A one-dimensional complex ABC with contact forces

The real line holds one particle A of mass 2 and charge −1, one particle B of mass 1 and charge −1 and one particle C of mass 5 and charge 6. H = Σpᵢ²/2mᵢ + Σgᵢⱼδ(xᵢ − xⱼ) over three pairs (ħ = 1), with the charges' products g(AB) = 1, g(AC) = −6 and g(BC) = −6. Is ABC stable, and where is the bottom E of its spectrum?

Decimal bounds, including those on the margin of stability, are rounded outwards (lower ones down, upper ones up). Percentages come from the printed bounds.

A pair of reduced mass μ has the cusp exp(−κ|x|), with κ = −μg: κ(AB) = −1 × 2/3 = −2/3, κ(AC) = 6 × 10/7 = 60/7 and κ(BC) = 6 × 5/6 = 5. So AC is bound at −½ × 60/7 × 6 = −180/7 and BC is bound at −½ × 5 × 6 = −15.

Hall–Post: the internal kinetic energy is the sum of the pairs' relative ones with weights (mᵢ + mⱼ)/8, and each weight divides that pair's energy. Dropping the AB repulsion leaves E ≥ −(180/7)/(7/8) − 15/(3/4) = −2420/49 ≥ −49.3878.

Barta: E is at least the least Hψ/ψ of any positive ψ. The product ψ of the three cusps cancels every δ, and decays in each gap at the rate a = Σκ of the pairs spanning it. With vᵢ = −∂ᵢ ln ψ/mᵢ, the three orderings up to reflection have
ordering | a | v | Hψ/ψ = −Σ½mv² | probability
ABC | 166/21, 95/7 | −83/21, −17/3, 19/7 | −6889/441 − 289/18 − 1805/98 = −1052/21 | 91/542
ACB | 166/21, 13/3 | −83/21, 5/7, 13/3 | −6889/441 − 125/98 − 169/18 = −184/7 | 285/542
BAC | 13/3, 95/7 | −13/3, −97/21, 19/7 | −169/18 − 9409/441 − 1805/98 = −344/7 | 83/271
The least value, in ABC, proves E ≥ −1052/21 ≥ −50.0953. The probabilities go as 1/Πa, and averaging gives E ≤ −212182/5691 ≤ −37.2837.

The v need not be a gradient. Squaring ∂ᵢ + mᵢvᵢ proves E ≥ −max Σ½mv² whenever the separation speeds of two neighbours, before and after their exchange, add up to at least −2g: −2 for AB, 12 for AC and 12 for BC. The optimum rounds to this, with v reversed and negated in mirror images.
ordering | v | Σ½mv²
ABC | −3.35, −5.12, 2.36 | 38.2537
ACB | −4.72, 0.82, 5.34 | 38.2172
BAC | −3.84, −4.07, 2.39 | 38.21795
In ACB, for instance, AC has 5.54 + 6.46 = 12 with CAB and CB has 4.52 + 7.48 = 12 with ABC. Hence E ≥ −38.2537.

For an upper bound, let the rate in a gap depend freely on the two groups that it separates: a = 8.5 for A–BC, 4.7 for B–AC and 12.9 for C–AB.
ordering | probability, rounded to sum to 1 | v | Σ½mv² | contacts Σga
ABC | 0.1801 | −4.25, −4.4, 2.58 | 44.38 | 8.5 − 77.4 = −68.9
ACB | 0.4942 | −4.25, 0.76, 4.7 | 30.55 | −51 − 28.2 = −79.2
BAC | 0.3257 | −4.7, −4.1, 2.58 | 44.50 | 4.7 − 77.4 = −72.7
The unrounded entries give E ≤ −37.6447, and sums of 3, 8 and 24 such functions give −37.7312, −37.8411 and −37.8590 (0.40 s).

Against E ≤ −37.8590, relative gaps are 30% for Hall–Post, 32% for Barta and 0.97% for the unrounded v, whose bound is −38.2249 (6 ms). Dropping the AB repulsion lowers that to −41.178. Uncertified, the optimum's multipliers (and the trial state) give probability 0.446 (0.477) to ACB, 0.352 (0.337) to BAC and 0.202 (0.186) to ABC, while ⟨δ⟩ is 2.70 (2.93) for AB, 8.42 (8.41) for AC and 4.77 (4.69) for BC.

Thresholds are −180/7 for B + AC, −15 for A + BC and 0 for C + AB. So ABC is stable, by at least 12.1447 and at most 12.5107, against B + AC.